Twelve strictly correlated electrons in a dome-shaped dot with a power-law core

In the continuous plane, twelve electrons have a density ρ that is the sum of a part ∝ (1 + r²/4)⁻⁵, holding 1.5, and a part ∝ (1 − r²/100) for r < 10, holding 10.5. Pairs at distance d repel with w = 1/d. V is the least mean repulsion of any plan, a joint distribution of the 12 positions with density ρ.

Bounds on V and on integrals are rounded outwards (lower ones down, upper ones up), and percentages come from the printed numbers unless stated otherwise. The tangent's constant term is rounded down.

For a closed-form bound, project each position stereographically to a unit vector X in three dimensions, with r = 3.5 on the equator. Then 1/d = cc′/|X − X′| for c² = 7/(12.25 + r²). By its tangent in |X − X′|² near 1.5², 1/|X − X′| is at least 0.7037 + 0.2963 X·X′. The pair sums are squares of Σc and ΣcX less self-terms, and a mean square is at least the squared mean. With ∫ρc ≥ 5.685, ∫ρc² ≤ 2.969 and |∫ρcX| ≥ 0.21, this gives V ≥ ½[0.7037(5.685² − 2.969) + 0.2963(0.21² − 2.969)] ≥ 9.8.

Upper bounds. The mean number N(r) within r is 1, 2, … at r = 0.933, 1.77, 2.74, 3.57, 4.28, 4.94, 5.57, 6.19, 6.82, 7.51, 8.32. Cut ρ into 2400 thin annuli of equal weight, deal them into 200 equally likely configurations, optimize each one's angles and rotate it at random. Placing electrons at N(r) = t, 1 + t, 2 + t, … for 0 < t < 1 gives V ≤ 11.0813, the zigzag t, 2 − t, 2 + t, 4 − t, 4 + t, … gives 11.0218, and annealing the deal gives 11.0142 (9 s).

Lower bounds. Suppose w ≥ g = u(r) + u(r′) + Σ_{l≤L} K_l(r, r′) cos lθ at all radii and mutual angles θ, where each kernel K_l is positive semidefinite. Summed over all pairs and self-pairs, its term is a sum of squared multipole moments, which average at least those of ρ (zero for l > 0). So V ≥ 11∫ρu + ½∬ρρK₀ − ½Σ∫ρK_l(r, r). A semidefinite program finds g in 20 radial splines, and interval arithmetic checks it everywhere, lowering it slightly where needed. Gaps to the best plan are relative to its repulsion:
L | unknowns | V ≥ | gap | time | g at r = r′ = 4.9
0 | 210 | 8.3232 | 24% | 5 s | 0.102
1 | 420 | 10.1737 | 7.6% | 9 s | 0.143 + 0.058 cos θ
2 | 630 | 10.7298 | 2.6% | 11 s | 0.167 + 0.093 cos θ + 0.028 cos 2θ
3 | 840 | 10.9233 | 0.83% | 12 s | 0.182 + 0.115 cos θ + 0.045 cos 2θ + 0.014 cos 3θ
4 | 1050 | 10.9890 | 0.23% | 17 s | 0.192 + 0.130 cos θ + 0.056 cos 2θ + 0.022 cos 3θ + 0.006 cos 4θ
6 | 1470 | 11.0042 | 0.091% | 24 s | 0.196 + 0.137 cos θ + 0.062 cos 2θ + 0.027 cos 3θ + 0.010 cos 4θ + 0.003 cos 5θ
8 | 1890 | 11.0045 | 0.088% | 37 s | 0.196 + 0.137 cos θ + 0.062 cos 2θ + 0.026 cos 3θ + 0.010 cos 4θ + 0.003 cos 5θ
Terms of g under 0.0005 in size are left out.

So 11.0045 ≤ V ≤ 11.0142. What follows is uncertified. In the best plan, multipole fluctuations account for 3% of the unrounded gap (l = 0), 10% (l = 1), 5% (l = 2), 4% (l = 3), 5% (l = 4) and 3% (l = 6). The rest is any other l, w − g on the plan's pairs, and discretization.

The bound's derivative approximates the Kantorovich potential v = δV/δρ; a trap −v would balance the repulsion. The last three columns are averages over the best plan, for an electron at r and for the count within r:
r | N(r) | ρ | v − v(9.3) | r² × outward force | distance to nearest neighbour | count's variance
0.35 | 0.20 | 0.48 | 2.02 | 0.03 | 1.9 | 0.16
0.66 | 0.60 | 0.35 | 1.94 | 0.14 | 1.9 | 0.24
1.6 | 1.82 | 0.11 | 1.61 | 0.93 | 2.0 | 0.17
2.7 | 2.95 | 0.065 | 1.26 | 1.99 | 2.7 | 0.10
3.7 | 4.17 | 0.058 | 1.01 | 3.15 | 3.3 | 0.53
4.6 | 5.47 | 0.053 | 0.812 | 4.52 | 3.7 | 0.47
5.3 | 6.57 | 0.048 | 0.663 | 5.91 | 4.1 | 0.54
6.1 | 7.86 | 0.042 | 0.504 | 7.22 | 4.5 | 0.96
6.8 | 8.97 | 0.036 | 0.374 | 8.21 | 4.6 | 0.78
7.7 | 10.26 | 0.027 | 0.223 | 9.19 | 5.0 | 0.53
8.7 | 11.38 | 0.016 | 0.0787 | 10.09 | 5.5 | 0.78
9.3 | 11.81 | 0.0090 | 0 | 10.50 | 5.6 | 0.15

How closely the rounded series for g follow w at r = r′ = 4.9:
θ | w | L = 1 | L = 2 | L = 4 | L = 8
15° | 0.782 | 0.199 | 0.281 | 0.385 | 0.406
30° | 0.394 | 0.193 | 0.262 | 0.330 | 0.338
45° | 0.267 | 0.184 | 0.233 | 0.262 | 0.262
60° | 0.204 | 0.172 | 0.200 | 0.204 | 0.204
75° | 0.168 | 0.158 | 0.167 | 0.165 | 0.167
90° | 0.144 | 0.143 | 0.139 | 0.142 | 0.144
105° | 0.129 | 0.128 | 0.119 | 0.128 | 0.127
120° | 0.118 | 0.114 | 0.107 | 0.118 | 0.116
150° | 0.106 | 0.093 | 0.100 | 0.104 | 0.106
180° | 0.102 | 0.085 | 0.102 | 0.102 | 0.102

Each program's dual is a relaxed pair distribution. In any plan 12 + 2⟨Σ_{i<j} cos lθ⟩ is a mean square, but these distributions need to keep it nonnegative only for l ≤ L:
l | L = 1 | L = 2 | L = 4 | L = 8 | plan
1 | 0.1 | 0.2 | 0.3 | 0.3 | 0.4
2 | −110 | 1.2 | 0.9 | 1.2 | 0.9
3 | 41 | −96 | 2.5 | 2.2 | 2.6
4 | 118 | 52 | 7 | 11 | 10
5 | −32 | 19 | −42 | 1.5 | 1.6
6 | −70 | 91 | 60 | 2.5 | 4

Some of the plan's configurations, as radii and angles from the outermost, with their repulsion before rounding:
8.2 at 0°, 8.0 at 108°, 7.1 at 259°, 5.9 at 52°, 5.8 at 157°, 5.6 at 210°, 5.6 at 311°, 3.0 at 96°, 3.0 at 5°, 2.4 at 271°, 1.8 at 178°, 0.25 at 19°: repulsion 11.1
8.7 at 0°, 8.1 at 118°, 7.1 at 264°, 6.4 at 58°, 5.4 at 165°, 5.4 at 216°, 5.2 at 315°, 3.4 at 13°, 3.3 at 98°, 2.2 at 272°, 1.5 at 176°, 0.44 at 20°: repulsion 11.1
9.2 at 0°, 9.0 at 97°, 6.2 at 250°, 6.0 at 301°, 5.8 at 153°, 5.3 at 202°, 5.0 at 47°, 3.7 at 350°, 3.6 at 101°, 1.9 at 272°, 1.4 at 173°, 0.59 at 31°: repulsion 11.0
9.4 at 0°, 9.1 at 92°, 6.1 at 297°, 6.0 at 151°, 5.7 at 248°, 5.3 at 200°, 4.9 at 45°, 4.0 at 346°, 3.8 at 102°, 1.7 at 275°, 1.4 at 171°, 0.73 at 36°: repulsion 11.0
9.9 at 0°, 9.2 at 94°, 6.0 at 154°, 5.9 at 299°, 5.7 at 250°, 5.2 at 202°, 5.0 at 47°, 4.1 at 349°, 3.9 at 105°, 1.6 at 278°, 1.3 at 172°, 0.87 at 40°: repulsion 11.0